Barta's bound for the XXZ model on an elongated triangular cupola

For 15 spins 1/2, H = Σ (−SᵢˣSⱼˣ − SᵢʸSⱼʸ + 2 SᵢᶻSⱼᶻ) over 27 bonds: the path 1–2–…–6, the path 7–8–…–12, 1–6, 1–7, 1–13, 2–8, 2–13, 3–9, 3–14, 4–10, 4–14, 5–11, 5–15, 6–12, 6–15, 7–12, 13–14, 13–15, 14–15. Bound the lowest energy E with total Sᶻ = 1/2, and the step from E to the lowest energy with Sᶻ = 3/2.

Bounds are rounded outwards (lower ones down, upper ones up) unless marked “about”, and the stars' minima are rounded down. Errors and the step's range come from the printed bounds.

Every exchange element is −1/2, though the graph has odd loops, so E ≥ min Hψ/ψ for any ψ > 0 on the 6435 configurations with 7 spins down. If a counts antiparallel bonds, ψ = 1 has Hψ/ψ = 13.5 − 1.5a. As a is at most 23 and averages 27×2×7×8/(15×14) = 72/5, −21 ≤ E ≤ −8.100.

Take ψ = tᵃ with t = 1.4. Exchanging an antiparallel bond's spins adds −½t^(the change in a) to the diagonal energy. The worst configuration at each a:
a | configurations | down spins of the worst | Hψ/ψ
23 | 6 | {2,4,6,7,9,11,13} | −9.5 − ½(2 + 3t⁻² + 3t⁻³ + 11t⁻⁴ + 3t⁻⁵ + t⁻⁶) ≥ −13.589
21 | 24 | {3,4,6,7,9,11,13} | −7.5 − ½(t² + 2 + 7t⁻² + 3t⁻³ + 7t⁻⁴ + t⁻⁵) ≥ −12.817
20 | 57 | {2,4,5,6,7,9,13} | −6.5 − ½(t³ + 3 + 2t⁻¹ + 6t⁻² + 2t⁻³ + 5t⁻⁴ + t⁻⁵) ≥ −12.726
19 | 210 | {2,4,5,7,9,11,13} | −5.5 − ½(t⁴ + t² + 4 + 6t⁻² + 4t⁻³ + 3t⁻⁴) ≥ −13.051
18 | 288 | {1,2,4,6,9,11,13} | −4.5 − ½(t⁵ + 2t² + t + 2 + t⁻¹ + 4t⁻² + 2t⁻³ + 4t⁻⁴ + t⁻⁵) ≥ −13.205
17 | 606 | {1,2,4,7,9,11,13} | −3.5 − ½(t⁶ + t⁴ + t² + 2 + 2t⁻¹ + 4t⁻² + t⁻³ + 4t⁻⁴ + t⁻⁵) ≥ −13.697
16 | 918 | {1,2,4,5,9,11,13} | −2.5 − ½(t³ + 6t² + t + 2 + 3t⁻² + 2t⁻³ + t⁻⁴) ≥ −12.712
15 | 972 | {1,7,9,11,13,14,15} | −1.5 − ½(2t⁴ + 5t² + 2 + 2t⁻¹ + 4t⁻²) ≥ −12.977
14 | 1068 | {1,3…7,9} | −0.5 − ½(t⁴ + t³ + 6t² + 2t + 4) ≥ −13.073
13 | 960 | {1,2,4,7,10,11,13} | 0.5 − ½(t⁶ + 2t⁴ + 2t² + 2t + 6) ≥ −13.467
12 | 657 | {1,2,7,9,10,11,13} | 1.5 − ½(t⁶ + t⁵ + 2t⁴ + t³ + t² + t + 2 + t⁻¹ + 2t⁻²) ≥ −13.715
11 | 354 | {1,2,3,4,11,13,14} | 2.5 − ½(2t⁵ + 3t⁴ + t³ + t² + t + 1 + t⁻¹ + t⁻²) ≥ −12.805
10 | 156 | {1,2,7,8,10,11,13} | 3.5 − ½(2t⁶ + 2t⁴ + 2t³ + 2t² + 2) ≥ −13.576
9 | 102 | {1,2,3,4,7,13,14} | 4.5 − ½(t⁶ + t⁵ + 3t⁴ + 2t³ + t² + 1) ≥ −11.941
8 | 51 | {2,3,8,9,13,14,15} | 5.5 − ½(8t⁴) ≥ −9.867
7 | 6 | {1,2,3,7,8,9,13} | 6.5 − ½(t⁶ + 4t⁴ + 2t²) ≥ −6.908
So E ≥ −13.715. Raising t worsens the row a = 12, and lowering it a = 23. Numerically, those values of a hold 0.076% and 44% of the true state's weight.

For comparison, a star of d bonds with Sᶻ = m has its lowest level at −Δ/4 − ½√((d+1)²/4 + (Δ² − 1)m²) if |m| ≤ (d − 1)/2, where Δ = 2 is the zz coupling. Its polarized states, at Δd/4, lie higher. H is half the sum of the stars of 3 and 4 bonds around every site, with the minima −0.5 − ½√(2² + 3×1²) and −0.5 − ½√(2.5² + 3×1.5²), so E ≥ ½(−6×1.823 − 9×2.303) = −15.8325.

The eigenvector certifies −12.27679 ≤ E ≤ −12.27678. Barta's and Rayleigh's bounds, each optimized, with parameters counted after symmetry and errors relative to that upper end:
  tᵃ (1 parameter): −13.621 (11%) and −11.946 (2.7%)
  a factor per bond and site (9 parameters): −13.174 (7.3%) and −12.069 (1.7%)
  + pairs at distance 2 (16 parameters, 0.1 s): −13.023 (6.1%) and −12.116 (1.3%)
  + all pairs (20 parameters, 0.2 s): −12.771 (4.0%) and −12.156 (0.98%)
Rayleigh's best t is about 1.645, and at its unrounded value Barta's bound is about −31.8.

With 6 spins down, such functions give [−11.499, −10.672]. So by them alone the step lies between −11.499 + 12.156 = 0.657 and −10.672 + 12.771 = 2.099. That sector's eigenvector certifies [−10.74490, −10.74489], and the two eigenvectors narrow the difference to [1.53188, 1.5319].